Order of two Bloch levels at X in a square lattice with plane group p4

A particle in the infinite continuum has H = −∇² + V, with

V = 0.8 C₁ + 1.5 C₂
C₁ = cos(2x − y) + cos(x + 2y)
C₂ = cos 2x cos 2y

Lengths are in units of a/2π and energies of (2πħ/a)²/2m, for a square of side a. Reciprocal vectors G = (h, j) have integer entries, and |G|² = h² + j².

At Bloch vector k = (1/2, 0), sector A is odd under (x, y) → (−x, −y). Sector B is even under (−x, −y). Bound their lowest levels, E_A and E_B, and Δ = E_B − E_A.

Bounds are rounded outwards (lower ones down, upper ones up), and each term in a sum's upper bound is rounded up. Percentages, and bounds on Δ for this V, come from the printed numbers.

Term by term V ≥ −(0.8×2 + 1.5×1) = −3.1, and subdividing the cell proves V ≥ v = −2.55.

Sector A has symmetrized waves of kinetic energy 0.25, 1.25, 1.25, …, of which eight are needed.

function | kinetic energy t | mean square
f₁ = sin(x/2) | 0.25 | 1/2
f₂ = sin(3x/2 − y) | 3.25 | 1/2
f₃ = sin(x/2 + 2y) | 4.25 | 1/2
f₄ = sin(3x/2 + 2y) | 6.25 | 1/2
f₅ = sin(3x/2 − 2y) | 6.25 | 1/2
f₆ = sin(5x/2 − y) | 7.25 | 1/2
f₇ = sin(5x/2 + 2y) | 10.25 | 1/2
f₈ = sin(5x/2 − 2y) | 10.25 | 1/2

C₁f₁ = −(1/2) f₂ − (1/2) f₃ + (1/2) f₄ + (1/2) f₆
C₂f₁ = −(1/4) f₄ − (1/4) f₅ + (1/4) f₇ + (1/4) f₈
Vf₁ = −0.4 f₂ − 0.4 f₃ + 0.025 f₄ − 0.375 f₅ + 0.4 f₆ + 0.375 f₇ + 0.375 f₈

So f₁ has energy θ = 0.25, and squared couplings (after normalization) w₂ = 0.4² = 0.16, w₃ = 0.4² = 0.16, w₄ = 0.025² = 0.000625, w₅ = 0.375² = 0.140625, w₆ = 0.4² = 0.16, w₇ = 0.375² = 0.140625 and w₈ = 0.375² = 0.140625. W = V − v is nonnegative with mean 2.55 in f₁, so Cauchy–Schwarz gives W ≥ |Wf₁⟩⟨Wf₁|/⟨f₁, Wf₁⟩ (Aronszajn). This rank-one term lifts the lowest level of −∇² + v from −2.3 to at least E, for any E between that and the next level, −1.3, at which Σ w/(t + v − E) ≤ 2.55²/(E + 2.3) − 2.55. At E = −1.31 the left side is 0.16/2.01 + 0.16/3.01 + 0.14125/5.01 + 0.16/6.01 + 0.28125/9.01 ≤ 0.080 + 0.054 + 0.029 + 0.027 + 0.032 = 0.222 and the right is at least 4.018, so E_A ≥ −1.31. V averages 0 in f₂, so f₁ + u f₂ has energy (0.25 − 0.8 u + 3.25 u²)/(1 + u²), and u = 0.13 gives E_A ≤ 0.20.

Sector B starts at t = 0.25, 1.25, 1.25, …, of which eight are needed.

function | t | mean square
g₁ = cos(x/2) | 0.25 | 1/2
g₂ = cos(3x/2 − y) | 3.25 | 1/2
g₃ = cos(x/2 + 2y) | 4.25 | 1/2
g₄ = cos(3x/2 + 2y) | 6.25 | 1/2
g₅ = cos(3x/2 − 2y) | 6.25 | 1/2
g₆ = cos(5x/2 − y) | 7.25 | 1/2
g₇ = cos(5x/2 + 2y) | 10.25 | 1/2
g₈ = cos(5x/2 − 2y) | 10.25 | 1/2

C₁g₁ = (1/2) g₂ + (1/2) g₃ + (1/2) g₄ + (1/2) g₆
C₂g₁ = (1/4) g₄ + (1/4) g₅ + (1/4) g₇ + (1/4) g₈
Vg₁ = 0.4 g₂ + 0.4 g₃ + 0.775 g₄ + 0.375 g₅ + 0.4 g₆ + 0.375 g₇ + 0.375 g₈

Here θ = 0.25, and w₂ = 0.4² = 0.16, w₃ = 0.4² = 0.16, w₄ = 0.775² = 0.600625, w₅ = 0.375² = 0.140625, w₆ = 0.4² = 0.16, w₇ = 0.375² = 0.140625 and w₈ = 0.375² = 0.140625. Now W has mean 2.55, and E = −1.31 lies between −2.3 and −1.3. The sum is 0.16/2.01 + 0.16/3.01 + 0.74125/5.01 + 0.16/6.01 + 0.28125/9.01 ≤ 0.080 + 0.054 + 0.148 + 0.027 + 0.032 = 0.341, against 2.55²/0.99 − 2.55 ≥ 4.018, so E_B ≥ −1.31. V averages 0 in g₄, so g₁ + u g₄ has energy (0.25 + 1.55 u + 6.25 u²)/(1 + u²), and u = −0.13 gives E_B ≤ 0.16.

So far −1.51 ≤ Δ ≤ 1.47, which leaves the order open. Now let P project on a sector's n functions of least kinetic energy, listed above or not. Ritz's upper bound ignores the rest. Schur's lower bound keeps the couplings to them, but lowers V to −2.55 among them. Aronszajn's lowers W = V + 2.55 ≥ 0 to WP(PWP)⁻¹PW, and also bounds the second level, which Temple's inequality needs.

sector | n | Ritz (upper) | Schur | Aronszajn | Temple | (upper − best lower)/splitting | time
A | 1 | 0.25 | −1.31 | −1.31 | no bound | 1758% | 3 ms
A | 3 | 0.25 | −0.43 | −0.35 | no bound | 676% | 3 ms
A | 8 | 0.16 | 0.03 | 0.04 | −1.24 | 135% | 4 ms
A | 19 | 0.0741 | 0.0723 | 0.0723 | 0.0246 | 2.0% | 4 ms
A | 43 | 0.07266 | 0.07253 | 0.07253 | 0.06721 | 0.15% | 7 ms
A | 96 | 0.07254652 | 0.07254650 | 0.07254650 | 0.07254493 | 2.3×10⁻⁵% | 19 ms
B | 1 | 0.25 | −1.31 | −1.31 | no bound | 1758% | 3 ms
B | 3 | 0.25 | −0.44 | −0.35 | no bound | 676% | 5 ms
B | 8 | 0.16 | −0.11 | −0.09 | −1.57 | 282% | 3 ms
B | 19 | −0.0126 | −0.0170 | −0.0167 | −0.0776 | 4.6% | 4 ms
B | 43 | −0.01599 | −0.01624 | −0.01623 | −0.02298 | 0.27% | 7 ms
B | 96 | −0.01621260 | −0.01621263 | −0.01621264 | −0.01621438 | 3.4×10⁻⁵% | 19 ms

Hence −0.08875915 ≤ Δ ≤ −0.08875910, and B is lower. Among all the levels at this k (uncertified), E_A is band 2 and E_B is band 1.

First-order perturbation theory gives Δ = 0, missing the splitting. Second order gives 0.25 − 0.16/3 − 0.16/4 − 0.14125/6 − 0.16/7 − 0.28125/10 ≈ 0.0821 for A, which is provably too high, by about 11% of |Δ|. For B it gives 0.25 − 0.16/3 − 0.16/4 − 0.74125/6 − 0.16/7 − 0.28125/10 ≈ −0.0179, which is provably too low, by about 1.9% of |Δ|.

By Hellmann–Feynman, ⟨C⟩ is a level's slope in that term's amplitude. Every term has mean 0 in f₁ and g₁. The means in the converged states are uncertified.

term | mean in state A | in state B
C₁ | −0.32 | −0.41
C₂ | −0.08 | −0.13

Removing any one term leaves a proved |Δ| ≤ 0.000001.